Squares of differential operators for a position-dependent mass

(a) On the line, with p = −i d/dx, let H = 3px²p + p² + 4x⁴ − 3x. Enclose E₀, the infimum of ⟨H⟩.
(b) As in (a), with H = 3px²p + p² + 6x⁴ − 3x.

Bounds are rounded outwards (lower ones down, upper ones up). Gaps and percentages come from the rounded numbers as printed.

(a) H is real, so take ψ real. Products are reduced by parts: ∫fψψ′ = −½∫f′ψ².

The squares
  4‖x²ψ + (7/32)ψ′ − (5/16)ψ‖² = ⟨(49/256)p² + 4x⁴ − (5/2)x² − (7/4)x + 25/64⟩
  3‖xψ′‖² = ⟨3px²p⟩
  (207/256)‖ψ′ + (352/207)xψ − (10/23)ψ‖² = ⟨(207/256)p² + (484/207)x² − (55/46)x − 1799/1472⟩
  (67/414)‖xψ − (45/268)ψ‖² = ⟨(67/414)x² − (5/92)x + 225/49312⟩
add up to ⟨H − 1773/2144⟩, so E₀ ≥ 1773/2144 > 0.82.

Mixing xψ′ into the squares does better:
  4‖x²ψ + (5/6)xψ′ + (5/24)ψ‖² = ⟨(25/9)px²p + 4x⁴ − (25/3)x² − 25/48⟩
  (2/9)‖xψ′ + (3/4)xψ + (5/8)ψ‖² = ⟨(2/9)px²p + (1/8)x² − (1/8)x − 5/96⟩
  ‖ψ′ + (17/6)xψ − (1/2)ψ‖² = ⟨p² + (289/36)x² − (17/6)x − 31/12⟩
  (13/72)‖xψ − (3/26)ψ‖² = ⟨(13/72)x² − (1/24)x + 1/416⟩
These add up to ⟨H − 41/13⟩, so E₀ ≥ 41/13 > 3.15.

The state e^(−5(x − 1/4)²/4) has ⟨px²p⟩ = 53/64, ⟨p²⟩ = 5/4, ⟨x⁴⟩ = 1273/6400 and ⟨x⟩ = 1/4, so E₀ ≤ 159/64 + 5/4 + 1273/1600 − 3/4 = 189/50 = 3.78.

So 3.15 ≤ E₀ ≤ 3.78, a gap of 19% of the height above the least value of H's Weyl symbol (3.35). Numerically (uncertified) E₀ ≈ 3.558. On the same scale the lower bounds 0.82 and 3.15 miss it by 82% and 12%, and the upper by 6.6%.

(b) The squares
  6‖x²ψ + (1/6)ψ′ − (1/4)ψ‖² = ⟨(1/6)p² + 6x⁴ − 3x² − 2x + 3/8⟩
  3‖xψ′‖² = ⟨3px²p⟩
  (5/6)‖ψ′ + (9/5)xψ − (3/10)ψ‖² = ⟨(5/6)p² + (27/10)x² − (9/10)x − 57/40⟩
  (3/10)‖xψ − (1/6)ψ‖² = ⟨(3/10)x² − (1/10)x + 1/120⟩
add up to ⟨H − 25/24⟩, so E₀ ≥ 25/24 > 1.04.

Mixing xψ′ into the squares does better:
  6‖x²ψ + (169/240)xψ′ − (1/120)ψ′ + (7/40)ψ‖² = ⟨(28561/9600)px²p − (169/2400)pxp + (1/2400)p² + 6x⁴ − (423/40)x² + (1/10)x − 889/1600⟩
  (239/9600)‖xψ′ + (338/239)ψ′ + (1200/239)xψ − (138/239)ψ‖² = ⟨(239/9600)px²p + (169/2400)pxp + (28561/573600)p² + (150/239)x² − (377/956)x − 58929/382400⟩
  (227/239)‖ψ′ + (1469/454)xψ − (503/1135)ψ‖² = ⟨(227/239)p² + (2157961/217012)x² − (738907/271265)x − 7830557/2712650⟩
  (31/9080)‖xψ + (83/31)ψ‖² = ⟨(31/9080)x² + (83/4540)x + 6889/281480⟩
These add up to ⟨H − 11073/3100⟩, so E₀ ≥ 11073/3100 > 3.57.

The state e^(−13(x − 1/5)²/10) has ⟨px²p⟩ = 401/500, ⟨p²⟩ = 13/10, ⟨x⁴⟩ = 67051/422500 and ⟨x⟩ = 1/5, so E₀ ≤ 1203/500 + 13/10 + 201153/211250 − 3/5 < 4.06.

So 3.57 ≤ E₀ ≤ 4.06, a gap of 14% of the height above the least value of H's Weyl symbol (3.51). Numerically (uncertified) E₀ ≈ 3.883. On the same scale the lower bounds 1.04 and 3.57 miss it by 81% and 8.9%, and the upper by 5.0%.